A two-dimensional donor in a lens-shaped cavity and an electric field

Hard parabolas keep an electron to r + z < 2 and r − z < 6, with H = −½∇² − 1/r + 0.2z, in effective atomic units. Enclose E, the lowest level that is odd in y, in the continuum (y, z) plane.

Bounds are rounded outwards (lower ones down, upper ones up), as are the least and greatest ratios before they are added. Gaps come from the printed numbers.

The cavity runs from z = −3 to 1, so the free atom gives E ≥ −2/9 − 0.6.

With ξ = r + z, η = r − z and ψ = y f(ξ)g(η), r(H − ε)ψ/ψ = α(ξ) + β(η) − 1, where
  αf = −ξf″ − 1.5f′ + (0.05ξ² − ½εξ)f,
  βg = −ηg″ − 1.5g′ + (−0.05η² − ½εη)g.
For positive f and g that vanish at the wall, min α + min β ≥ 1 proves E ≥ ε, and max α + max β ≤ 1 proves E ≤ ε, since (H − ε)ψ/ψ then has one sign (Barta). Put ξ = 2t in f and η = 6t in g, with derivatives in t from now on. When a quotient's numerator and denominator are expanded in t^j(1 − t)^(n − j), it is a weighted mean of the ratios of their coefficients.

At ε = 0.2:
  αf = −½t f″ − 0.75f′ − (0.2t − 0.2t²)f, and a finite α needs f″(1) = −(3/2)f′(1),
  f = (1 − t)(8 − 5t + t²) = 8 − 13t + 6t² − t³,
  α = (9.75 − 6.85t + 2.6t² − 1.2t³ + 0.2t⁴)/(8 − 5t + t²),
  with ratios 9.75/8 ≈ 1.219, 32.15/27 ≈ 1.191, 40.55/34 ≈ 1.193, 22.45/19 ≈ 1.182, 4.5/4 ≈ 1.125.
  3βg = −0.5t g″ − 0.75g′ − (1.8t + 5.4t²)g, and a finite β needs g″(1) = −(3/2)g′(1),
  g = (1 − t)(5 + 5t + 4t² − 2t³ − 7t⁴ + 3t⁵) = 5 − t² − 6t³ − 5t⁴ + 10t⁵ − 3t⁶,
  β = (−6.5t − 2t² + 44.8t³ − 76.5t⁴ + 23.4t⁵ + 32.4t⁶ − 16.2t⁷)/[3(5 + 5t + 4t² − 2t³ − 7t⁴ + 3t⁵)],
  with ratios 0/15 ≈ 0.000, −6.5/120 ≈ −0.054, −41/417 ≈ −0.098, −62.7/804 ≈ −0.078, −47.3/900 ≈ −0.053, −54.8/570 ≈ −0.096, −20.1/186 ≈ −0.108, −0.6/24 ≈ −0.025.
Since 1.12 − 0.11 > 1, E ≥ 0.2.

At ε = 0.4:
  αf = −½t f″ − 0.75f′ − (0.4t − 0.2t²)f,
  f = (1 − t)(38 − 20t + t² + t³) = 38 − 58t + 21t² − t⁴,
  α = (43.5 − 24.2t + 6.6t² − 4.4t³ − 0.2t⁴ + 0.2t⁵)/(38 − 20t + t² + t³),
  with ratios 43.5/38 ≈ 1.1447, 193.3/170 ≈ 1.1371, 344.8/301 ≈ 1.1455, 305.2/264 ≈ 1.1561, 131.5/115 ≈ 1.1435, 21.5/20 ≈ 1.0750.
  βg = −(1/6)t g″ − 0.25g′ − (1.2t + 1.8t²)g,
  g = (1 − t)(2 + 4t + t² − 3t³) = 2 + 2t − 3t² − 4t³ + 3t⁴,
  β = (−0.5 − 0.4t + 0.6t² − 8.4t³ + 1.8t⁴ + 5.4t⁵)/(2 + 4t + t² − 3t³),
  with ratios −0.5/2 ≈ −0.2500, −2.9/14 ≈ −0.2071, −6/37 ≈ −0.1622, −14/44 ≈ −0.3182, −17.3/23 ≈ −0.7522, −1.5/4 ≈ −0.3750.
Since 1.157 − 0.162 < 1, E ≤ 0.4.

Polynomials fitted to flatten α and β do better, and are checked exactly. Numerical solutions guide the fits and each ε. The ranges are taken at ε ≈ E, and gaps are relative to the rise 0.509 above the free level. Degree 2 gave no enclosure.
degree | range of α | range of β | lower | upper | relative gap | seconds
3 | 0.026 | 0.76 | −0.14 | 0.45 | 1.2 | 0.2
4 | 0.012 | 0.20 | 0.22 | 0.38 | 0.31 | 0.2
6 | 1.3e-5 | 0.0079 | 0.2845 | 0.2900 | 0.011 | 0.1
8 | 1.3e-7 | 4.3e-4 | 0.28713 | 0.28742 | 5.7e-4 | 0.2
11 | 1.0e-11 | 9.8e-7 | 0.28727515 | 0.28727582 | 1.3e-6 | 0.2
15 | 1.0e-15 | 5.4e-11 | 0.287275485389 | 0.287275485428 | 7.7e-11 | 0.3
α and β approach the separation constants 1.175 and −0.175 (uncertified).

Varying the coefficient of z:
coefficient of z | lower | upper
−0.2 | 0.70592 | 0.70593
0 | 0.50965 | 0.50966
0.2 | 0.28727 | 0.28728
0.4 | 0.04008 | 0.04009
E is concave in that coefficient, so at 0.2 the chords give −1.24 ≤ ⟨z⟩ ≤ −1.11.